Slowest relaxation of a stirred mixture of 4 species

N particles react by
A + B ⇌ 2B, k = 2 forward, 3 back
A + C ⇌ B + C, k = 2 forward, 3 back
A + D ⇌ B + D, k = 2 forward, 3 back
A + D ⇌ 2C, k = 1 forward, 9 back
at rates k·nn′/N, or k·n(n − 1)/N for like reactants. Bound the master equation's least nonzero decay rate Δ, over all compositions, as N → ∞.

All bounds are rounded outwards (lower ones down, upper ones up). The percentage width comes from the printed bounds.

Write dp/dt = −Hp/N. Detailed balance holds at A:B:C:D = 3:2:1:3, so H is similar to a sum of positive terms hᵢⱼ, one for each pair of particles. It conserves n(C) + 2n(D). Two particles: H = [[2,−6], [−2,6]] on AB,BB; H = [[2,−3], [−2,3]] on AC,BC; H = [[3,−3,−18], [−2,3,0], [−1,0,18]] on AD,BD,CC; and H = 0 on any other pair. So a pair term has norm at most 19.142.

Upper bounds. The fractions obey a′ = −2ab − 2ac − 3ad + 3b² + 3bc + 3bd + 9c², b′ = 2ab + 2ac + 2ad − 3b² − 3bc − 3bd, c′ = 2ad − 18c², d′ = −ad + 9c². Near an equilibrium, linear observables are eigenfunctions up to an error of order 1/√N, so each nonzero eigenvalue x of the linearized dynamics is at least Δ. Among the species present, its matrix is minus the Jacobian. For absent species it is instead minus the rate matrix of one such particle in that background, which counts as lost when a reaction leaves two of them. A search for equilibria with low x gave these examples. By composition A:B:C:D,
1:0:0:0 has [[0,0,0,0], [0,2,0,0], [0,0,2,0], [0,0,0,3]], x(x − 2)²(x − 3) = 0, so Δ ≤ 2.
0:0:0:1 has [[3,−3,0,0], [−2,3,0,0], [0,0,0,0], [0,0,0,0]], x²(x² − 6x + 3) = 0, so Δ ≤ 3 − √6 ≤ 0.550511.
3:2:0:0 has [[4,−6,0,0], [−4,6,0,0], [0,0,0,0], [0,0,0,3]]/5, x²(5x − 3)(x − 2) = 0, so Δ ≤ 3/5.
36:24:2:1 has [[55,−81,−36,36], [−54,81,0,0], [−2,0,72,−72], [1,0,−36,36]]/63, x²(441x² − 1708x + 1629) = 0, so Δ ≤ (122 − √223)/63 ≤ 1.700.
3:2:1:3 has [[5,−6,−6,1], [−4,6,0,0], [−2,0,12,−2], [1,0,−6,1]]/3, x²(9x² − 72x + 136) = 0, so Δ ≤ (12 − 2√2)/3 ≤ 3.058.
3:2:2:12 has [[44,−48,−36,3], [−32,48,0,0], [−24,0,72,−6], [12,0,−36,3]]/19, x²(361x² − 3173x + 6576) = 0, so Δ ≤ 3.348.

Lower bounds. H² sums products of pair terms that coincide (≥ 0), share one particle (T) or are disjoint (R ≥ 0). If T + tR ≥ κH for n particles and some fixed t, averaging over the n-subsets of N particles gives T + tR(n − 3)/(N − 3) ≥ κH(N − 2)/(n − 2). For large N the left side is at most H², so Δ ≥ κ/(n − 2). For n = 3, κ is the least generalized eigenvalue away from the zero mode. On the classes of connected states on which H acts:
AAB,ABB,BBB: H = [[4,−6,0], [−4,10,−18], [0,−4,18]], T = [[8,−36,108], [−24,116,−360], [16,−80,252]], κ² − 16κ + 4 = 0, κ = 8 − 2√15
AAC,ABC,BBC: H = [[4,−3,0], [−4,7,−12], [0,−4,12]], T = [[8,−18,36], [−24,68,−150], [16,−50,114]], 2κ² − 23κ + 14 = 0, κ = (23 − √417)/4
AAD,ABD,ACC,BBD,BCC: H = [[6,−3,−18,0,0], [−4,8,0,−12,−18], [−2,0,22,0,−6], [0,−4,0,12,0], [0,−1,−4,0,24]], T = [[18,−24,−126,36,162], [−32,78,108,−156,−198], [−14,9,182,0,−246], [16,−52,0,114,36], [12,−11,−164,6,246]], 10κ⁴ − 269κ³ + 1907κ² − 1857κ + 355 = 0, κ = 0.2561
ACD,BCD,CCC: H = [[5,−6,−54], [−4,6,0], [−1,0,54]], T = [[60,−33,−2052], [−22,30,108], [−38,3,1944]], κ² − 41κ + 179 = 0, κ = (41 − √965)/2
ADD,BDD,CCD: H = [[6,−6,−18], [−4,6,0], [−2,0,18]], T = [[30,−36,−54], [−24,30,36], [−6,6,18]], κ² − 6κ + 3 = 0, κ = 3 − √6
So Δ ≥ 0.254.
For n = 4, t = 1, κ is the least generalized eigenvalue away from the zero mode. On the worst classes of connected states on which H acts:
AAAB,AABB,ABBB,BBBB: H = [[6,−6,0,0], [−6,14,−18,0], [0,−8,24,−36], [0,0,−6,36]], T + R = [[24,−72,108,0], [−72,264,−540,648], [48,−240,744,−1872], [0,48,−312,1224]], (κ − 16)(κ² − 40κ + 24) = 0, κ = 20 − 2√94
AAAC,AABC,ABBC,BBBC: H = [[6,−3,0,0], [−6,11,−12,0], [0,−8,18,−27], [0,0,−6,27]], T + R = [[24,−36,36,0], [−72,168,−270,324], [48,−180,462,−1026], [0,48,−228,702]], 2κ³ − 87κ² + 826κ − 984 = 0, κ = 1.388
AAAD,AABD,AACC,ABBD,ABCC,BBBD,BBCC: H = [[9,−3,−18,0,0,0,0], [−6,13,0,−12,−18,0,0], [−3,0,26,0,−6,0,0], [0,−8,0,19,0,−27,−18], [0,−2,−8,0,30,0,−18], [0,0,0,−6,0,27,0], [0,0,0,−1,−6,0,36]], T + R = [[54,−48,−252,36,162,0,0], [−96,206,216,−300,−396,324,540], [−42,18,396,0,−306,0,108], [48,−200,0,494,216,−1044,−612], [36,−44,−408,36,684,0,−1080], [0,48,0,−232,0,702,72], [0,20,48,−34,−360,18,972]], κ = 0.6847
AADD,ABDD,ACCD,BBDD,BCCD,CCCC: H = [[12,−6,−18,0,0,0], [−8,14,0,−18,−18,0], [−4,0,25,0,−9,−108], [0,−6,0,18,0,0], [0,−2,−6,0,27,0], [0,0,−1,0,0,108]], T + R = [[132,−120,−288,108,270,1944], [−160,276,216,−456,−360,0], [−64,36,464,0,−420,−12096], [48,−152,0,324,72,0], [40,−40,−280,24,432,432], [4,0,−112,0,6,9720]], 18κ⁵ − 2547κ⁴ + 98004κ³ − 1406958κ² + 6822664κ − 7069184 = 0, κ = 1.405
ADDD,BDDD,CCDD: H = [[9,−9,−18], [−6,9,0], [−3,0,18]], T + R = [[90,−108,−108], [−72,90,72], [−18,18,36]], κ² − 12κ + 12 = 0, κ = 6 − 2√6
So Δ ≥ 0.304.

Lower bounds on Δ as n grows. Knabe's version uses only the n-particle gap ε and the pair term's norm, and the other columns are κ/(n − 2):
n | largest matrix | gap ε of H ≥ | Knabe (ε − 19.142)/(n − 2) | t = 0 | t = 1 | t = 100 | seconds
3 | 5 | 5.821 | none | 0.254 | 0.254 | 0.254 | 0.04
4 | 7 | 6.722 | none | 0.254 | 0.304 | 0.441 | 0.05
5 | 9 | 7.705 | none | 0.254 | 0.355 | 0.502 | 0.06
7 | 15 | 9.917 | none | 0.254 | 0.455 | 0.5447 | 0.1
10 | 26 | 12.83 | none | 0.254 | 0.525 | 0.550510 | 0.2
15 | 51 | 18.97 | none | 0.254 | 0.550510 | 0.550510 | 0.3
25 | 126 | 29.29 | 0.441 | 0.254 | 0.550510 | 0.550510 | 1

So 0.550510 ≤ Δ ≤ 0.550511, a width of under 0.001% of the upper bound. A worst state (uncertified) at n = 25, t = 100 has mean composition 1:1:4:94%, against 0:0:0:100% for the best equilibrium above.